Closed-walk bounds for the Kitaev model on a modulated square-octagon lattice, K = (2, 1, 3)

Spins 1/2, with their three Pauli matrices Γ, sit on an infinite square-octagon lattice with a periodic pattern of couplings. Its 2D cell has four sites (A1, A2, B1, B2), and A2(0,−1) is A2 shifted by (0,−1) cells. Each cell's six bonds form three symmetry classes:
class 1, K₁ = 2: A1–A2(0,−1) (making dimers)
class 2, K₂ = 1: A1–B1, A1–B2, A2–B1, A2–B2 (making squares)
class 3, K₃ = 3: B1–B2(−1,0) (making dimers)
A site uses a different Γ for each of its bonds in H = Σ K ΓᵢΓⱼ. Bound the ground-state energy per site, e, without assuming a flux sector.

Bounds are rounded outwards (lower ones down, upper ones up), and any percentage after “over” down. Gaps come from the printed bounds.

Kitaev's mapping turns H into free Majorana fermions with conserved bond signs uᵢⱼ = −uⱼᵢ = ±1. For the best signs, e = −⟨|ε|⟩/2, averaged over the eigenvalues ε of Mᵢⱼ = iKuᵢⱼ. Row sums show |ε| ≤ 5. The moments μₙ = ⟨εⁿ⟩ count closed walks, and odd loops cancel against their reverses. Let w₁, w₂ be the mean product of iu around these loops, from −1 (π flux) to 1:
w₁: A1–B1–A2–B2, one square a cell
w₂: A1–B2–B1(1,0)–A1(1,0)–A2(1,−1)–B1(1,−1)–B2(0,−1)–A2(0,−1), one octagon a cell
With ΣK² = 6 at A1 and 11 at B1,
  μ₂ = 17/2
  μ₄ = 213/2 + 2w₁
  μ₆ = 3053/2 + 90w₁
  μ₈ = 46313/2 + 2628w₁ + 144w₂

Cauchy–Schwarz gives e ≥ −√μ₂/2 ≥ −1.4578. An even polynomial that touches t = |ε| from above at 2 and 4 uses more:
  2816 + 1200t² − 48t⁴ + t⁶ − 3456t = (t − 2)²(t − 4)²(44 + 12t + t²) ≥ 0.
Averaging gives 3456⟨|ε|⟩ ≤ 18861/2 − 6w₁, which is at most 18873/2, at w₁ = −1. So e ≥ −699/512 > −1.3653.

For a trial sector, take u = 1 along each bond as listed, but −1 on A1–B2, repeated in every cell. Then w₁ = −1 and w₂ = −1, and this sector has μ₄ = 209/2 and μ₆ = 2873/2. Hölder's inequality gives e ≤ −√(μ₂³/μ₄)/2 ≤ −1.2121, and polynomials under |ε| of degree 8, 12, 16, 20 and 60 give −1.3355, −1.3502, −1.3552, −1.3563 and −1.3570. An uncertified band sum is −1.3570.

Any even polynomial above |ε| on [0, 5] bounds e from below once every loop is given its worst flux. A linear program picks one of each degree, and Sturm's theorem checks it. The last two columns describe the uncertified optimum, and like the gap they use the loop relations.
degree | loop types | e ≥ | with loop relations | relative gap to −1.3570 | touches at t | w₁, w₂
2 | 0 | −1.4578 | −1.4578 | 7.4% | 2.9 | –
4 | 1 | −1.4086 | −1.4086 | 3.8% | 2.6, 5.0 | −1
6 | 1 | −1.3630 | −1.3630 | 0.44% | 1.8, 3.9 | 0.72
8 | 2 | −1.3601 | −1.3601 | 0.23% | 1.6, 3.7, 5.0 | −1, −1
10 | 5 | −1.3584 | −1.3583 | 0.096% | 1.6, 2.9, 3.8 | −1.00, −1
12 | 8 | −1.3580 | −1.3580 | 0.074% | 1.5, 2.6, 3.8, 5.0 | −1, −1
14 | 16 | −1.3576 | −1.3572 | 0.015% | 1.4, 2.0, 3.6, 3.9 | −1.00, −1.00
16 | 35 | −1.3575 | −1.3572 | 0.015% | 1.3, 2.0, 3.6, 3.9, 5.0 | −1, −1
18 | 77 | −1.3575 | −1.3571 | 0.0074% | 1.3, 1.9, 3.0, 3.7, 3.9 | −1.00, −1.00
20 | 164 | −1.3575 | −1.3571 | 0.0074% | 1.3, 1.9, 2.7, 3.6, 3.9, 5.0 | −1, −1
The 15198 loop relations at degree 20 are among the linear inequalities that follow when two loops' signs fix that of a third.

The best lower bound is the table's entry for degree 18 with loop relations, from a separate polynomial that isn't printed. So −1.3571 ≤ e ≤ −1.3570. At degree 20 with the loop relations, w₁ ≥ −0.82 would force e ≥ −1.3568, so over 91% of those squares have π flux; and w₂ ≥ −0.93 would force e ≥ −1.3568, so over 96% of those octagons have π flux.